Delsarte–Yudin bounds for 56 particles on the sphere S⁶ with the dome-shaped repulsion max(0, 1 − (r/1.4)²)²

N = 56 classical particles lie on the unit sphere in ℝ⁷, and r is the chord between two. The energy E sums max(0, 1 − (r/1.4)²)² over all 1540 pairs, and E₀ is its minimum. Particles may coincide.

Bounds are rounded outwards (lower ones down, upper ones up). Gaps and the slack on the trial come from the printed bounds, and shares of the slack are rounded so that they add up.

Write max(0, 1 − (r/1.4)²)² as f(t), with t = x·y = 1 − r²/2. The zonal polynomials of S⁶ are P₁ = t, P₂ = (7t² − 1)/6, P₃ = (3t³ − t)/2, P₄ = (33t⁴ − 18t² + 1)/16, P₅ = (143t⁵ − 110t³ + 15t)/48, … By the addition theorem, each structure factor S_k = 1 + (1/28) Σ_pairs P_k(t) is a sum of squares. For h = Σ c_k P_k,
E = 1568 c₀ − 28 h(1) + Σ_pairs (f − h) + 28 Σ_(k≥1) c_k S_k,
so E₀ ≥ 1568 c₀ − 28 h(1) if h ≤ f and c₁, c₂, … ≥ 0. Numerically f = 0.0681 + 0.264 P₁ + 0.424 P₂ + 0.313 P₃ + 0.0148 P₄ − 0.127 P₅ − 0.0145 P₆ + 0.0898 P₇ + … The negative P₅ term rules out h = f.

Linear programs find h, and interval arithmetic proves h ≤ f. The dual optimum (uncertified) gives a particle w partners at each contact point t, and its first negative S_k shows the least degree worth trying next. Up to degree 1 nothing beats h = 0 noticeably.
degree | t (w) with w ≥ 0.01 | f(t) | lower bound | next S_k ≤ −0.002 (k ≤ 14) | seconds
2 | −1 (6.4), 0.111 (48.6) | 0, 0.009 | 11.7 | S₃ = −8.0 | 0.03
3 | −0.558 (14.9), 0.152 (38.6), 1 (1.5) | 0, 0.018, 1 | 60.47 | – | 0.03

The best of 300 descents puts the particles on 26 sites, to within r = 0.02: 5 sites holding 3, 20 sites holding 2 and 1 site holding 1. Between sites t runs from −0.701 to 0.526. Its S_k start 0.023, 0.026, 0.075, 2.1, 4.4, 2.1, 1.1. Its verified energy gives 60.47 ≤ E₀ ≤ 63.62. Random positions average 104.83, so the correlation energy (the amount that the upper bound saves) is 41.21. Relative to the correlation energy, the gap is 126% at degree 2 and 7.6% at 3.

A short certificate is exactly
h = 0.0563 + 0.251 P₁ + 0.397 P₂ + 0.295 P₃,
with h ≤ f proved on 12 subintervals. It has h(1) = 0.9993 against f(1) = 1, so E₀ ≥ 60.29. Its slack on the trial is 3.33. From unrounded values, the S_k supply 32.2% of that, including S₁ (4.9%), S₂ (8.6%) and S₃ (18.7%). The table shares out the rest, assigning the trial's pairs to the nearest local minimum of f − h.
t | P₁, P₂, P₃ | f | h | pairs | share of slack
−0.558 | −0.558, 0.197, 0.018 | 0 | −0.0003 | 457 | 23.2%
0.152 | 0.152, −0.14, −0.071 | 0.0181 | 0.0181 | 1048 | 43.9%
1 | 1, 1, 1 | 1.0000 | 0.9993 | 35 | 0.7%

The same h gives E₀ ≥ 0.02815N² − 0.49965N for every N.
N | lower | trial's sites × occupancy | upper
54 | 55.10 | 3×3 + 22×2 + 1×1 | 58.07
55 | 57.67 | 5×3 + 20×2 | 60.89
56 | 60.29 | 5×3 + 20×2 + 1×1 | 63.62
57 | 62.97 | 7×3 + 18×2 | 66.30
58 | 65.71 | 7×3 + 18×2 + 1×1 | 69.28

Must particles come close? If all pairs have r ≥ r₀, h ≤ f is only needed there, and degree 14 gives E ≥ 61.52 for r₀ = 0.4, E ≥ 62.83 for r₀ = 0.5 and E ≥ 65.14 for r₀ = 0.6. The last exceeds the upper bound, so every ground state has a pair with r < 0.6.